A sum of squares for two coupled anharmonic coordinates

(a) A particle in two dimensions has H = −∇² + V with V = 9x²y² + y⁴/4 + x² (ħ²/2m = 1). E₀ is its lowest energy. Enclose E₀ between a sum of squares and a Gaussian.
(b) As in (a), with V = 9x²y² + y⁴ + x².

Bounds are rounded outwards (lower ones down, upper ones up). Gaps and percentages come from the rounded numbers as printed.

(a) For any real vector field W, H = ΣAᵢ†Aᵢ + U with Aᵢ = ∂ᵢ + Wᵢ and U = V + div W − |W|². So E₀ ≥ min U.

W = (2x/3, 2y/3) has div W = 4/3 and |W|² = 4x²/9 + 4y²/9, so
  U = 9x²y² + y⁴/4 + 5x²/9 − 4y²/9 + 4/3
    = (1/4)(y² − 8/9)² + 9x²y² + 5x²/9 + 92/81
and E₀ ≥ 92/81 > 1.13.

W = (x, y/2) has div W = 3/2 and |W|² = x² + y²/4, so
  U = 9x²y² + y⁴/4 − y²/4 + 3/2
    = (1/4)(y² − 1/2)² + 9x²y² + 23/16
and E₀ ≥ 23/16 > 1.43.

Upper bound. Let ψ² be Gaussian with variances (α, β) and mean 0, so that its kinetic energy is 1/(4α) + 1/(4β). Here ⟨V⟩ = 9αβ + 3β²/4 + α. With α = 1/4 and β = 1/4, E₀ ≤ (1 + 1) + (9/16 + 3/64 + 1/4) = 183/64 < 2.86.

So 1.43 ≤ E₀ ≤ 2.86, a gap of 53% of the zero-point energy. Numerically (uncertified) E₀ ≈ 2.719. On the same scale the lower bounds 1.13 and 1.43 miss it by 58% and 47%, and the upper by 5.2%.

(b) W = (x, y) has div W = 2 and |W|² = x² + y², so
  U = 9x²y² + y⁴ − y² + 2
    = (y² − 1/2)² + 9x²y² + 7/4
and E₀ ≥ 7/4 = 1.75.

Upper bound. Here ⟨V⟩ = 9αβ + 3β² + α. With α = 1/4 and β = 1/4, E₀ ≤ (1 + 1) + (9/16 + 3/16 + 1/4) = 3.

So 1.75 ≤ E₀ ≤ 3.00, a gap of 43% of the zero-point energy. Numerically (uncertified) E₀ ≈ 2.910. On the same scale the lower bound misses it by 40%, and the upper by 3.1%.